The occupation of π₆ in 2,6-lutidine from energy bounds alone

2,6-Lutidine, C₇H₉N, has the SMILES Cc1cccc(C)n1, whose order numbers its heavy atoms. Its heavy atoms are held planar, with these (x, y, z) in Å and their images under x → −x and y → −y: C1 (0, −2.43, −1.02), C2 (0, −1.16, −0.20), C3 (0, −1.20, 1.20), C4 (0, 0, 1.90), N8 (0, 0, −0.88), H on C1 (−0.88, −3.04, −0.81), H on C1 (0, −2.18, −2.09). The other hydrogens lie on the outer bisectors, with C–H = 1.09 Å. π means odd in x. Ĥ is the Coulomb Hamiltonian of 8 of its 10 valence π electrons (50 electrons in all are frozen) in 8 orbitals: π₂² π₃² π₄² π₅² of Hartree–Fock (RHF) in 6-31G, and the lowest 4 of the 5 virtual π combinations closest to the STO-3G space. Its rounded integrals define a finite-basis problem, not the continuum one. Energies are in mEh, with totals counted from E(RHF) = −324.643 Eh. The Fock levels are π₂ −567 (42% on H), π₃ −499 (20% on H), π₄ −374, π₅ −328 (27% each on C3 and C5), π₆ 209 (34% on C4), π₇ 218 (26% each on C2 and C6), π₈ 431 (19% on C4) and π₉ 688 (49% on H). Percentages are uncertified weights of orbitals on atoms (all H together) and, below, of vectors in excitations i → a of the RHF determinant (only the largest are listed).

ψ is the lowest of 900 ¹A₁ states (in C₂v), and A is the occupation of π₆, the number of electrons in that orbital. Operators are projected on these states. Enclose ⟨A⟩ in ψ from the concavity of the lowest energy of Ĥ + λA, using a sharp floor under the second level and these trial states, found anew at each λ in fixed orbitals: configuration interaction truncated by excitation rank. Bounds are rounded outwards. Widths are taken from the printed bounds; other table entries, intermediate steps and diagnostics use unrounded values.

As exceptions, the worked example's bounds on ⟨A⟩, its δ, each λ* and ratios quoted in the text come from the printed numbers. The Ritz bound U is rounded up, and Temple's L down.

The RHF value is 0. A's spectrum lies between A₋ = 0 and A₊ = 2. With ψ as a trial state, the lowest ¹A₁ level of Ĥ + λA obeys E₀(λ) ≤ E₀(0) + λ⟨A⟩. So ⟨A⟩ is enclosed by a Ritz bound U ≥ E₀(0) and Temple's L = E − σ²/(β − E) ≤ E₀(±λ), where E and σ are a trial state's mean energy and spread. β is the second level (at λ = 0, 65% π₅ → π₇) rounded down, and is proved by an untimed Cholesky factorization after lifting the lowest state. λ is in mEh.

CISDT (289 functions) has U = −58.8. At λ = 500, L = −42.88 − 47.499²/(335 + 42.88) ≈ −48.9, so ⟨A⟩ ≥ (−48.9 + 58.8)/500 ≈ 0.01. At λ = −100, L = −67.04 − 70.225²/(229 + 67.04) > −83.8, so ⟨A⟩ ≤ (−58.8 + 83.8)/100 ≈ 0.25.
λ | E | σ | β | L | ⟨A⟩
−500 | −444.2 | 123 | −365 | −636.5 | ≤ 1.16
−200 | −82.4 | 84.8 | 97 | −122.6 | ≤ 0.32
−100 | −67.0 | 70.2 | 229 | −83.8 | ≤ 0.25
−50 | −62.4 | 65.8 | 277 | −75.2 | ≤ 0.33
−20 | −60.2 | 63.6 | 296 | −71.6 | ≤ 0.64
0 | −58.8 | 62.3 | 304 | −69.6 | –
100 | −53.5 | 57.3 | 320 | −62.4 | ≥ −0.04
200 | −49.8 | 53.8 | 326 | −57.5 | ≥ 0.00
500 | −42.9 | 47.5 | 335 | −48.9 | ≥ 0.01
1000 | −37.3 | 42.6 | 342 | −42.1 | ≥ 0.01
2000 | −32.5 | 38.6 | 347 | −36.5 | ≥ 0.01

Summed over excited states, the uncertified curvature −E₀″(0) is χ = 2×0.145²/565 (19% π₅² → π₇²) + 2×0.159²/650 (23% π₃ → π₈) + 2×0.108²/664 (44% π₃ → π₈) + 2×0.136²/915 (22% π₄ π₅ → π₆ π₇) + … ≈ 0.000319. If the uncertainty δ = U − L(0) = 10.8 and χ stayed constant, ±λ would give a width of 2δ/λ + χλ, which is least, 0.17, at λ* = √(21.6/0.000319) ≈ 260. At the two best λ, though, E − L is 6.0 and 17. Of the actual 0.24, rounding aside, about 62% comes from the errors of L, 25% from curvature and the rest from the error of U. Upper bounds E cannot replace L: doing so at λ = ±20 would claim [0.0615, 0.0669], and miss the true 0.0716.

For each trial space, trying round λ in a range set by λ*, the excitation gap and A's spread, and with the width in units of 0.0716, the distance from RHF's 0 to the uncertified true 0.0716:
trial | dimension | ms each | δ | λ* | best λ tried | lower | upper | width
RHF | 1 | <0.1 | 170 | 1000 | 2000, −100 | A₋ | A₊ | 28
CISD | 81 | 0.5 | 14 | 300 | 500, −100 | 0.01 | 0.30 | 4.1
CISDT | 289 | 4 | 11 | 260 | 500, −100 | 0.01 | 0.25 | 3.4
CISDTQ | 611 | 23 | 0.20 | 35 | 50, −20 | 0.061 | 0.086 | 0.35
CISDTQ5 | 819 | 60 | 0.15 | 31 | 50, −20 | 0.061 | 0.084 | 0.32
CISDTQ56 | 891 | 67 | 0.00037 | 1.5 | ±2 | 0.0711 | 0.0722 | 0.015

From CISDT to CISDTQ56, δ shrinks 30000-fold and the width 220-fold. The largest changes of occupation from RHF are π₄ −0.072, π₅ −0.071, π₆ +0.072, π₇ +0.069 and π₈ +0.023 (uncertified).